Density-matrix bounds for ZnF⁻ as the orbital space grows

The bond length is set to 1.86 Å. H(M) is the Coulomb Hamiltonian of 8 electrons in the 4 highest filled orbitals of restricted Hartree–Fock/cc-pVDZ and the first M − 4 of their MP2 natural virtual orbitals, with 16 inner orbitals (9 a₁, 1 a₂, 3 b₁, 3 b₂) kept full. This finite model is defined by its integrals in double precision, and its lower bounds say nothing about the continuum.

Orbitals (C2v labels; main atomic weights; outer means beyond the valence shells):
1 (a₁): F 2pσ
2 (b₁), 3 (b₂): F 2pπ
4 (a₁): σ on Zn; Zn 4s 78%, Zn 4p 11%
5 (b₁), 6 (b₂): Zn 4pπ
7 (a₁): outer F pσ
8 (b₁), 9 (b₂): outer π
10 (a₁): outer Zn sσ
11 (a₁): partly outer σ

E(M) is its lowest singlet eigenvalue, in millihartree (mEh) from the Hartree–Fock determinant Φ, at −1877.3172 hartree. How tight are the lower bounds at M = 6, 7, 9, 10 and 11, and does a bound for one space hold in the next?

Energy bounds are rounded outwards (lower ones down, upper ones up), and the tabulated MP2, CCSD and CCSD(T) energies towards E. The gaps and percentages that follow come from the printed numbers.

⟨H⟩ is linear in the one- and two-electron density matrices (the moments), so its minimum under conditions that every state obeys is a lower bound, here certified in interval arithmetic. The minimizing moments are called the optimum. With annihilators a, occupations n = a†a and their total N, ⟨B†B⟩ ≥ 0 for any linear combination B of monomials aa (D), a†a† (Q) or a†a (G). For aaa (T1) or a†aa (T2), the three-electron terms cancel in ⟨B†B + BB†⟩ ≥ 0. The moments are spin-invariant, and obey the sum rules ⟨X(N − 8)⟩ = ⟨XS_z⟩ = 0 for X = 1 or a†a.

The MP2 occupations of orbitals 5 to 11 are 0.022, 0.022, 0.020, 0.0097, 0.0097, 0.0066, 0.0043. Full CI gives the trial states Ψ, which are numerically exact.
M | determinants | totally symmetric singlet functions | distinct moments | E ≤
6 | C(6,4)² = 225 | 33 | 120 | −30.8609
7 | C(7,4)² = 1,225 | 142 | 209 | −70.3536
9 | C(9,4)² = 15,876 | 1,386 | 504 | −108.280
10 | C(10,4)² = 44,100 | 3,588 | 755 | −112.461
11 | C(11,4)² = 108,900 | 8,412 | 1,111 | −117.37

Lower bounds, each with its gap over the correlation energy −E(M) and its seconds (– was not run):
M | DQ | DQG | DQG+T1 | DQG+T1+T2
6 | −89.6 (190%, 0.02) | −31.583 (2.3%, 0.04) | −31.120 (0.84%, 0.06) | −30.8758 (0.048%, 0.2)
7 | −401 (470%, 0.03) | −72.57 (3.2%, 0.06) | −71.593 (1.8%, 0.1) | −70.5060 (0.22%, 0.6)
9 | −913 (743%, 0.08) | −113.97 (5.3%, 0.2) | −110.62 (2.2%, 0.4) | −108.528 (0.23%, 3.5)
10 | −1142 (915%, 0.2) | −118.72 (5.6%, 0.3) | −115.68 (2.9%, 1) | −112.732 (0.24%, 8.5)
11 | −1266 (979%, 0.6) | −124.94 (6.4%, 0.8) | −121.92 (3.9%, 2.1) | –

At M = 6 (moments are uncertified), the DQG optimum violates T1, for example on orbitals 2, 3 [F 2pπ], 4 [σ on Zn] and 5, 6 [Zn 4pπ]. Take B₁ = a₅↑a₄↓a₄↑, B₂ = a₆↓a₃↑a₂↑ and B₃ = a₅↑a₂↓a₂↑, with {B₁†, B₂} = 0 (braces are anticommutators).
rounded mean of | Ψ | DQG
{B₁†, B₁} = n₄↑n₄↓n₅↑ + (1−n₄↑)(1−n₄↓)(1−n₅↑) = 1 − n₄↑ − n₄↓ − n₅↑ + n₄↑n₄↓ + n₄↑n₅↑ + n₄↓n₅↑ | 0.00796 | 0.00737
{B₂†, B₂} = n₂↑n₃↑n₆↓ + (1−n₂↑)(1−n₃↑)(1−n₆↓) | 0.00367 | 0.00297
{B₃†, B₃} = n₂↑n₂↓n₅↑ + (1−n₂↑)(1−n₂↓)(1−n₅↑) | 0.00053 | 0.00034
{B₁†, B₃} = [n₅↑ + (1−n₅↑)]a†₄↑a†₄↓a₂↓a₂↑ = a†₄↑a†₄↓a₂↓a₂↑ | 0.00120 | 0.00164
{B₂†, B₃} = [n₂↑ + (1−n₂↑)]a†₃↑a†₆↓a₅↑a₂↓ = a†₃↑a†₆↓a₅↑a₂↓ | 0.00045 | 0.00102
For B = B₁ + B₂ − 3B₃, the last column gives ⟨B†B + BB†⟩ = 0.00737 + 0.00297 + 9×0.00034 − 6×0.00164 − 6×0.00102 = −0.00256, against 0.00650 in Ψ. Alone, this 3×3 block gives E ≥ −31.564, closing 2.6% of the gap.

At M = 6, the DQG optimum violates T2, for example on orbitals 2, 3 [F 2pπ] and 5, 6 [Zn 4pπ]. Take B₁ = a†₃↓a₃↑a₂↑ and B₂ = a†₅↓a₆↑a₃↑.
rounded mean of | Ψ | DQG
{B₁†, B₁} = n₂↑n₃↑(1−n₃↓) + (1−n₂↑)(1−n₃↑)n₃↓ = n₃↓ + n₂↑n₃↑ − n₂↑n₃↓ − n₃↑n₃↓ | 0.00321 | 0.00292
{B₂†, B₂} = n₃↑(1−n₅↓)n₆↑ + (1−n₃↑)n₅↓(1−n₆↑) | 0.00052 | 0.00003
{B₁†, B₂} = −[n₃↑ + (1−n₃↑)]a†₂↑a†₅↓a₆↑a₃↓ = −a†₂↑a†₅↓a₆↑a₃↓ | −0.00045 | −0.00102
In the last column the cross term's size exceeds the Cauchy–Schwarz limit √(0.00292×0.00003) = 0.00030. For B = B₁ + 2B₂, ⟨B†B + BB†⟩ = 0.00292 + 4×0.00003 − 4×0.00102 = −0.00104, against 0.00349 in Ψ. Alone, this 2×2 block gains next to nothing.

At M = 7, the DQG optimum violates T1, for example on orbitals 2, 3 [F 2pπ], 4 [σ on Zn] and 5, 6 [Zn 4pπ]. Take B₁ = a₄↑a₃↑a₂↑ and B₂ = a₆↑a₅↑a₄↑.
rounded mean of | Ψ | DQG
{B₁†, B₁} = n₂↑n₃↑n₄↑ + (1−n₂↑)(1−n₃↑)(1−n₄↑) = 1 − n₂↑ − n₃↑ − n₄↑ + n₂↑n₃↑ + n₂↑n₄↑ + n₃↑n₄↑ | 0.9814 | 0.9818
{B₂†, B₂} = n₄↑n₅↑n₆↑ + (1−n₄↑)(1−n₅↑)(1−n₆↑) | 0.0017 | 0.0003
{B₁†, B₂} = [n₄↑ + (1−n₄↑)]a†₂↑a†₃↑a₆↑a₅↑ = a†₂↑a†₃↑a₆↑a₅↑ | −0.0325 | −0.0310
In the last column the cross term's size exceeds the Cauchy–Schwarz limit √(0.9818×0.0003) = 0.0172. For B = B₁ + 21B₂, ⟨B†B + BB†⟩ = 0.9818 + 441×0.0003 − 42×0.0310 = −0.1879, against 0.3661 in Ψ. Alone, this 2×2 block gives E ≥ −72.50, closing 3.2% of the gap.

At M = 7, the DQG optimum violates T2, for example on orbitals 1 [F 2pσ], 4 [σ on Zn], 5 [Zn 4pπ] and 7 [outer F pσ]. Take B₁ = a†₅↑a₇↑a₄↑ and B₂ = a†₅↑a₇↑a₁↑.
rounded mean of | Ψ | DQG
{B₁†, B₁} = n₄↑(1−n₅↑)n₇↑ + (1−n₄↑)n₅↑(1−n₇↑) = n₅↑ − n₄↑n₅↑ + n₄↑n₇↑ − n₅↑n₇↑ | 0.0085 | 0.0077
{B₂†, B₂} = n₁↑(1−n₅↑)n₇↑ + (1−n₁↑)n₅↑(1−n₇↑) | 0.0011 | 0.0001
{B₁†, B₂} = [(1−n₅↑)n₇↑ − n₅↑(1−n₇↑)]a†₄↑a₁↑ = −(n₅↑ − n₇↑)a†₄↑a₁↑ | 0.0023 | 0.0024
In the last column the cross term's size exceeds the Cauchy–Schwarz limit √(0.0077×0.0001) = 0.0009. For B = B₁ − 3B₂, ⟨B†B + BB†⟩ = 0.0077 + 9×0.0001 − 6×0.0024 = −0.0058, against 0.0046 in Ψ. Alone, this 2×2 block gives E ≥ −72.53, closing 1.8% of the gap.

The best bounds enclose the fall in E at each step. The last two columns name the first trial state that lies below the smaller space's lower bound.
step | at least | at most | undercuts DQG | undercuts DQ
6 → 7 | −30.8758 − (−70.3536) = 39.4778 | −30.8609 − (−70.5060) = 39.6451 | M = 7 | M = 9
7 → 9 | −70.5060 − (−108.280) = 37.774 | −70.3536 − (−108.528) = 38.1744 | M = 9 | none here
9 → 10 | −108.528 − (−112.461) = 3.933 | −108.280 − (−112.732) = 4.452 | M = 11 | none here
10 → 11 | −112.732 − (−117.37) = 4.638 | −112.461 − (−121.92) = 9.459 | none here | none here
So a bound does not carry over: the best one for M = 6, 7, 9 or 10 is provably false in the next space.

Floating-point approximations, and the side of E(M) on which the bounds put them:
M | MP2 | CCSD | CCSD(T)
6 | −27.1 above | −29.93 above | −30.795 above
7 | −69.49 above | −68.54 above | −70.454 undecided
9 | −98.9 above | −107.28 above | −107.97 above
10 | −102.0 above | −111.41 above | −112.15 above
11 | −106.2 above | −116.09 above | −117.04 above
With all 37 virtual orbitals, MP2 gives −168.9.